A particle in a floor plan of seven rectangles

· · A · ·
· · B · ·
C D E F G

The columns are 4, 2, 3, 2 and 3 wide, and the rows, from the top, 1, 1 and 4 high. Bound the lowest eigenvalue λ of the continuum −∇² in the lettered region, with ψ = 0 on its walls. Where is the coarse lower bound's slack?

Bounds are rounded outwards (lower ones down, upper ones up). Gaps come from the printed bounds.

Enlarging the region lowers λ, so the enclosing 14×6 box gives λ ≥ π²(1/196 + 1/36) ≥ 0.3245. Rounding it into a disc of the same area 62 also lowers it (Faber–Krahn), so λ ≥ 2.4048²π/62 ≥ 0.2930. Along a wall-to-wall chord of length ℓ, the kinetic energy is at least π²/ℓ² per unit probability. Summed over the axis-parallel chords through a point, 1/ℓ² is 1/196 + 1/36 = 29/882 in E; 1/196 + 1/16 = 53/784 in C, D, F and G; 1/36 + 1/9 = 5/36 in A and B. So λ ≥ 29π²/882 ≥ 0.3245.

The inscribed 14×4 rectangle CDEFG gives λ ≤ 53π²/784 ≤ 0.6673. A better trial state mixes the normalized ground states of two rectangles, each extended by zero: u₁ on CDEFG (14×4, level 0.6673) and u₂ on ABE (3×6, level 1.371). Where they overlap, (∫uᵢuⱼ, ∫∇uᵢ·∇uⱼ) is (0.469, 0.153) for u₁u₂. These are rounded to the safe side, and ψ = 5u₁ + u₂ has ∫ψ² ≥ 30.69 and ∫|∇ψ|² ≤ 19.5835, so λ ≤ 0.6382.

Hersch's method gives each shared edge its own number p, and adds p∫ψ² over that edge to the energy on one side and −p∫ψ² on the other, which changes nothing in total. Each rectangle then separates into intervals with these Robin coefficients at their ends (∞ at walls), and λ is at least the lowest rectangle's level. The table gives each interval's two coefficients and its ground state, with rounded constants and coordinates measured within the rectangle, and adds up the exact levels, each rounded down.

rectangle | x ends: ground state | y ends: ground state | level ≥
A | (∞, ∞): sin(πx/3) | (−1.17, ∞): sinh(0.726(1−y)) | 1.096 − 0.528 = 0.568
B | (∞, ∞): sin(πx/3) | (−0.81, 1.17): sinh(0.726(1−y) + 0.73) | 1.096 − 0.527 = 0.569
C | (∞, −0.33): sinh(0.253x) | (∞, ∞): sin(πy/4) | −0.064 + 0.616 = 0.552
D | (0.33, −0.28): sinh(0.255x + 1.0) | (∞, ∞): sin(πy/4) | −0.066 + 0.616 = 0.550
E | (0.28, 0.29): cos(0.407x − 0.60) | (∞, 0.81): sin(0.622y) | 0.165 + 0.386 = 0.551
F | (−0.29, 0.39): sinh(0.243(2−x) + 0.73) | (∞, ∞): sin(πy/4) | −0.060 + 0.616 = 0.556
G | (−0.39, ∞): sinh(0.242(3−x)) | (∞, ∞): sin(πy/4) | −0.059 + 0.616 = 0.557

Hence λ ≥ 0.550, set by D. Subdividing tightens this. Each row below uses the optimal p on its grid for the lower bound, and Rayleigh–Ritz with piecewise biquadratic functions for the upper one. Graded parts grow as 1:3:5:… from both ends.

parts per side | numbers p | functions | lower | upper | gap/upper | time
1 | 6 | 13 | 0.554 | 0.603 | 8.1% | 5 ms
2 equal | 40 | 81 | 0.560 | 0.596 | 6.0% | 9 ms
4 equal | 192 | 385 | 0.573 | 0.590 | 2.9% | 20 ms
8 equal | 832 | 1665 | 0.5813 | 0.5886 | 1.2% | 50 ms
8 graded | 832 | 1665 | 0.5846 | 0.5880 | 0.58% | 50 ms
16 graded | 3456 | 6913 | 0.58680 | 0.58777 | 0.17% | 0.3 s

The certificate's 0.550 closes 86% of the gap between the chords' 0.3245 and the upper bound 0.58777.

With undivided rectangles, the best p makes all 7 levels equal, and their Lagrange multipliers act as probabilities. On the best trial state the 7 inequalities have a total slack of 0.58777 − 0.554 ≈ 0.034. The shares, uncertified, are:

rectangle | multiplier | trial probability | slack
E | 54.9% | 54.0% | 77.4%
D | 16.8% | 17.5% | 8.0%
F | 15.5% | 15.7% | 7.3%
C | 5.1% | 6.3% | 0.2%
G | 3.3% | 3.8% | 0.1%
B | 4.0% | 2.4% | 7.0%
A | 0.4% | 0.3% | <0.1%